7 + 10 unequal charges on the sphere S² with the Riesz repulsion 1/r²

17 classical particles lie on the unit sphere in ℝ³: 7 of kind A with charge q = 1 and 10 of kind B with charge q = 2. A pair at chord distance r has the energy qq′ times 1/r². Enclose the lowest total energy E₀.

Bounds are rounded outwards (lower ones down, upper ones up). Unless stated otherwise, gaps come from the printed bounds, and shares of the gap are rounded so that they add up.

With t = x·y = 1 − r²/2, two unit charges have f(t) = 1/(2 − 2t). The zonal polynomials of S² are P₁ = t, P₂ = (3t² − 1)/2, P₃ = (5t³ − 3t)/2, P₄ = (35t⁴ − 30t² + 3)/8, … By the addition theorem, Σ_ij z_i z_j P_k(t_ij) ≥ 0 for any weights z.

First take z = q. Then any h = Σ c_k P_k ≤ f with c₁, c₂, … ≥ 0 gives E₀ ≥ [729c₀ − 47h(1)]/2, as Σq = 27 and Σq² = 47. That is the Delsarte–Yudin problem for M = 729/47 ≈ 15.511 equal particles. If their low multipoles vanished, a particle's partners would have Σ t^j = M⟨t^j⟩ − 1, with the uniform average ⟨t^j⟩, that is −1, 4.1702, −1, 2.1021, −1, 1.2158, … The best h of degree m touches f at the nodes t of their Gauss or Radau rule, with weights w, and proves 23.5 Σ w f. The table uses the unrounded t and w.
m | t (w) | f(t) | lower bound
1 | −0.069 (14.51) | 0.4678 | 159.5
2 | −1 (3.57), 0.235 (10.94) | 0.2500, 0.6533 | 188.9
3 | −0.619 (7.01), 0.445 (7.5) | 0.3089, 0.9010 | 209.6
4 | −1 (1.49), −0.379 (7.02), 0.527 (5.99) | 0.2500, 0.3625, 1.057 | 217.51
5 | −0.828 (3.32), −0.197 (5.99), 0.565 (5.2) | 0.2735, 0.4177, 1.148 | 220.39

A single h touches f at the same t for all pairs, whatever their charges. Instead give pairs of the kinds a and b their own h_ab = c_ab + Σ G_k[a, b] P_k ≤ f. If the matrices G_k are positive semidefinite, each multipole term T_k = ½ Σ_ij q_i q_j G_k[a_i, a_j] P_k(t_ij) is nonnegative, and E is a constant plus Σ_pairs qq′(f − h_ab) + Σ T_k. A certificate of degree 4, checked in interval arithmetic, is
h_AA = 0.82859 + 1.1772 P₁ + 0.9502 P₂ + 0.6181 P₃ + 0.2663 P₄
h_AB = 0.8081 + 1.066 P₁ + 0.7996 P₂ + 0.4579 P₃ + 0.166 P₄
h_BB = 0.77986 + 0.9654 P₁ + 0.6729 P₂ + 0.341 P₃ + 0.1036 P₄
The G_k pass an exact positivity test, with determinants 0.00011, 2.9×10⁻⁵, 0.0011, 3.3×10⁻⁵. The constant is qq′c_ab for each pair, less ½q² Σ_k G_k[a, a] for each particle:
E₀ ≥ 21 × 0.82859 + 140 × 0.8081 + 180 × 0.77986 − 3.5 × 3.0118 − 20 × 2.0829 = 218.70989.

Semidefinite programs give the best certificates. The middle columns are the dual optimum's nearest shell with at least 0.05 partners, as t (partners), and are uncertified.
degree | A around A | A around B | B around B | lower bound | seconds
1 | −0.012 (6) | −0.05 (7) | −0.09 (9) | 159.5 | 0.08
2 | 0.315 (3.8) | 0.261 (5.55) | 0.203 (6.65) | 189.2 | 0.1
4 | 0.646 (2.79) | 0.567 (2.63) | 0.476 (4) | 218.72 | 0.2
5 | 0.71 (1.86) | 0.615 (2.34) | 0.502 (3.53) | 222.35 | 0.2
7 | 0.718 (0.61) | 0.625 (2.88) | 0.502 (3) | 222.761 | 0.3
12 | 0.712 (0.61) | 0.625 (2.86) | 0.513 (2.85) | 222.927 | 0.7
20 | 0.711 (0.61) | 0.625 (2.86) | 0.514 (2.84) | 222.928 | 1.2

The best of 800 numerical descents (point group C2v) has its nearest pairs in these ranges (up to four in a row).
pairs | t (partners) | energy of all such pairs
A around A | 0.72 to 0.7 (1.43), 0.26 to 0.23 (0.86), 0.14 (0.57), −0.2 (1.14) | 15.6531
A around B | 0.66 to 0.61 (2.2), 0.04 to −0.04 (1.8), −0.16 (0.4), −0.33 to −0.4 (1.2) | 99.6981
B around B | 0.54 to 0.45 (3.2), 0.38 (0.4), −0.13 to −0.19 (1.6), −0.34 (0.8) | 108.0880
So 222.928 ≤ E₀ ≤ 223.440. Relative to the upper bound, the gap is 1.4% with a single h of degree 5, and with matrices 29% at degree 1, 15% at 2, 2.1% at 4, 0.49% at 5, 0.30% at 7, 0.23% at 12 and 0.23% at 20.

From unrounded values, the last gap comes from f − h on BB pairs (25%), f − h on AB pairs (14%), T₉ (9%), T₆ (8%) and other terms, each no larger (44% in all). In the degree-20 certificate, the top eigenvectors of G₁, G₂, …, times the charges, weight a B 1.74, 1.59, 1.4, 1.16, 0.85, 0.39, −0.42 times as much as an A, against the charge ratio 2.